When does the well e^(−r) + 12r e^(−3r) first bind in the s wave? Pointwise and averaged bounds

Take H = −∇² − g v(r) (ħ = 1, mass ½) in the continuum in three dimensions, with v(r) = e^(−r) + 12r e^(−3r). Bound states with ℓ = 0 appear at g = g₁, g₂, …. Write the radial function at zero energy as f/r, and bound g₁ by iterating from f₀ = 1 − e^(−r). Compare the start 1 − e^(−2r), and the case of v multiplied by e^(−r).

Bounds are rounded outwards (lower ones down, upper ones up), and Temple's parameter ρ is rounded down. Errors and gaps come from the printed numbers.

Let h = Gf be the bounded solution of −h″ = v f with h(0) = 0. G has a positive kernel and eigenvalues 1/gⱼ, so g₁ lies between the extremes of f/Gf for any positive f (Collatz–Wielandt). Put fₙ₊₁ = Gfₙ.

v f₀ = e^(−r) − e^(−2r) + 12r e^(−3r) − 12r e^(−4r)
f₁ = 91/72 − e^(−r) + e^(−2r)/4 − (8/9 + 4r/3)e^(−3r) + (3/8 + 3r/4)e^(−4r)
f₀/f₁ has an interior minimum just above 0.752 at r ≈ 1.1, and has its maximum, from the slopes, 1/(13/12) = 12/13 ≈ 0.92308 at r = 0.
v f₁ = 91e^(−r)/72 − e^(−2r) + (1/4 + 91r/6)e^(−3r) − (8/9 + 40r/3)e^(−4r) + (3/8 + 15r/4)e^(−5r) − (32r/3 + 16r²)e^(−6r) + (9r/2 + 9r²)e^(−7r)
f₂ = 1598431/972405 − 91e^(−r)/72 + e^(−2r)/4 − (373/324 + 91r/54)e^(−3r) + (17/36 + 5r/6)e^(−4r) − (3/40 + 3r/20)e^(−5r) + (14/81 + 16r/27 + 4r²/9)e^(−6r) − (117/2401 + 135r/686 + 9r²/49)e^(−7r)
f₁/f₂ has an interior minimum just above 0.7658 at r ≈ 1.2, and has its maximum, from the slopes, (13/12)/(259627/185220) = 200655/259627 ≈ 0.77286 at r = 0.

G is symmetric, so aᵢ₊ⱼ = ∫₀^∞ v fᵢ fⱼ dr depends only on i + j, and each aₖ/aₖ₊₁ is a Rayleigh quotient above g₁.
a₀ = 1 − 1 + 1/3 + 4/3 − 3/2 + 12/25 = 97/150 ≈ 0.6466667
a₁ = 9988861/11854080 ≈ 0.8426517, a₀/a₁ = 38328192/49944305 ≈ 0.7674187
a₂ ≈ 1.09856158, a₁/a₂ ≈ 0.7670501
a₃ ≈ 1.43224101, a₂/a₃ ≈ 0.7670228
a₄ ≈ 1.86727814, a₃/a₄ ≈ 0.7670207

Temple's inequality needs a number ρ ≤ g₂. Here Tr G = ∫ r v dr = 17/9 ≈ 1.8889, so g₁ ≤ a₁/a₂ ≤ 0.7671 gives g₂ ≥ 1/(17/9 − 1/0.7671) ≥ 1.7. With ρ = 1.7, g₁ ≥ (ρaₖ₊₁ − aₖ)/(ρaₖ₊₂ − aₖ₊₁) if the numerator is positive, and k = 0 gives about 0.785841/1.02490. The row for fₙ gives the extremes of fₙ₋₁/fₙ, and then Temple's lower and Rayleigh's upper bound from the unrounded moments up to a₂ₙ, each pair with its relative gap.

iterate | least ratio | greatest | gap/g₁ | Temple | Rayleigh | gap/g₁
f₁ | 0.752 | 0.924 | 22% | 0.76674 | 0.767051 | 0.041%
f₂ | 0.7658 | 0.7729 | 0.93% | 0.7670189 | 0.76702072 | 0.00024%

A validated node count gives 0.767020517 < g₁ < 0.767020518, and g₂ ≈ 4.014. Measured from the middle of that interval, the last step divided the least ratio's error by 12 and Rayleigh's by 150. Knowing g₂ ≥ 4.01 would raise Temple's bound at f₂ to 0.76702020, and cut its error from 0.00021% to 0.000041%.

Starting instead from f₀ = 1 − e^(−2r):
v f₀ = e^(−r) − (1 − 12r)e^(−3r) − 12r e^(−5r)
f₁ = 1784/1125 − e^(−r) − (7/9 + 4r/3)e^(−3r) + (24/125 + 12r/25)e^(−5r)
f₀/f₁ has its minimum 1/(1784/1125) = 1125/1784 ≈ 0.63061 at r = ∞, and has its maximum, from the slopes, 2/(38/25) = 25/19 ≈ 1.3158 at r = 0.
v f₁ = 1784e^(−r)/1125 − e^(−2r) + 7136r e^(−3r)/375 − (7/9 + 40r/3)e^(−4r) + (24/125 − 664r/75 − 16r²)e^(−6r) + (288r/125 + 144r²/25)e^(−8r)
f₂ = 556451/259200 − 1784e^(−r)/1125 + e^(−2r)/4 − (14272/10125 + 7136r/3375)e^(−3r) + (67/144 + 5r/6)e^(−4r) + (1526/10125 + 122r/225 + 4r²/9)e^(−6r) − (279/16000 + 81r/1000 + 9r²/100)e^(−8r)
f₁/f₂ has its minimum (1784/1125)/(556451/259200) = 2055168/2782255 ≈ 0.73867 at r = ∞, and has its maximum, from the slopes, (38/25)/(20183/10800) = 16416/20183 ≈ 0.81336 at r = 0.
a₀ = 1 − 2/3 + 4/3 + 1/5 − 24/25 + 12/49 = 4232/3675 ≈ 1.151565
a₁ = 99313/67500 ≈ 1.471304, a₀/a₁ = 3808800/4866337 ≈ 0.7826832
a₂ ≈ 1.9112005, a₁/a₂ ≈ 0.7698322
So a₁/a₂ gives g₁ ≤ 0.7699, an error of 0.38% instead of 0.0040%, and f₁/f₂ lies between 0.738 and 0.814, a gap of 9.9% instead of 0.93%.

For v multiplied by e^(−r), from f₀ = 1 − e^(−r):
v f₀ = e^(−2r) − e^(−3r) + 12r e^(−4r) − 12r e^(−5r)
f₁ = 2897/9000 − e^(−2r)/4 + e^(−3r)/9 − (3/8 + 3r/4)e^(−4r) + (24/125 + 12r/25)e^(−5r)
f₀/f₁ has an interior minimum just above 2.07 at r ≈ 0.40, and has its maximum 1/(2897/9000) = 9000/2897 ≈ 3.1067 at r = ∞. Then f₂ is found in the same way, but not written out.
a₀ = 1/2 − 2/3 + 1/4 + 3/4 − 24/25 + 1/3 = 31/150 ≈ 0.2066667
a₁ ≈ 0.09176434, a₀/a₁ ≈ 2.252146
a₂ ≈ 0.04102371, a₁/a₂ ≈ 2.236861
a₃ ≈ 0.01835662, a₂/a₃ ≈ 2.234818
a₄ ≈ 0.008215081, a₃/a₄ ≈ 2.234503
Tr G = 5/8 = 0.625 and g₁ ≤ a₁/a₂ ≤ 2.237 allow ρ = 5.61. Temple's quotient at f₂ is about 0.0619569/0.0277300, so the moments give 2.23429 ≤ g₁ ≤ 2.234503, while f₁/f₂ lies between 2.198 and 2.297. These gaps are 0.0095% and 4.4% of the node count's g₁ ≈ 2.2344.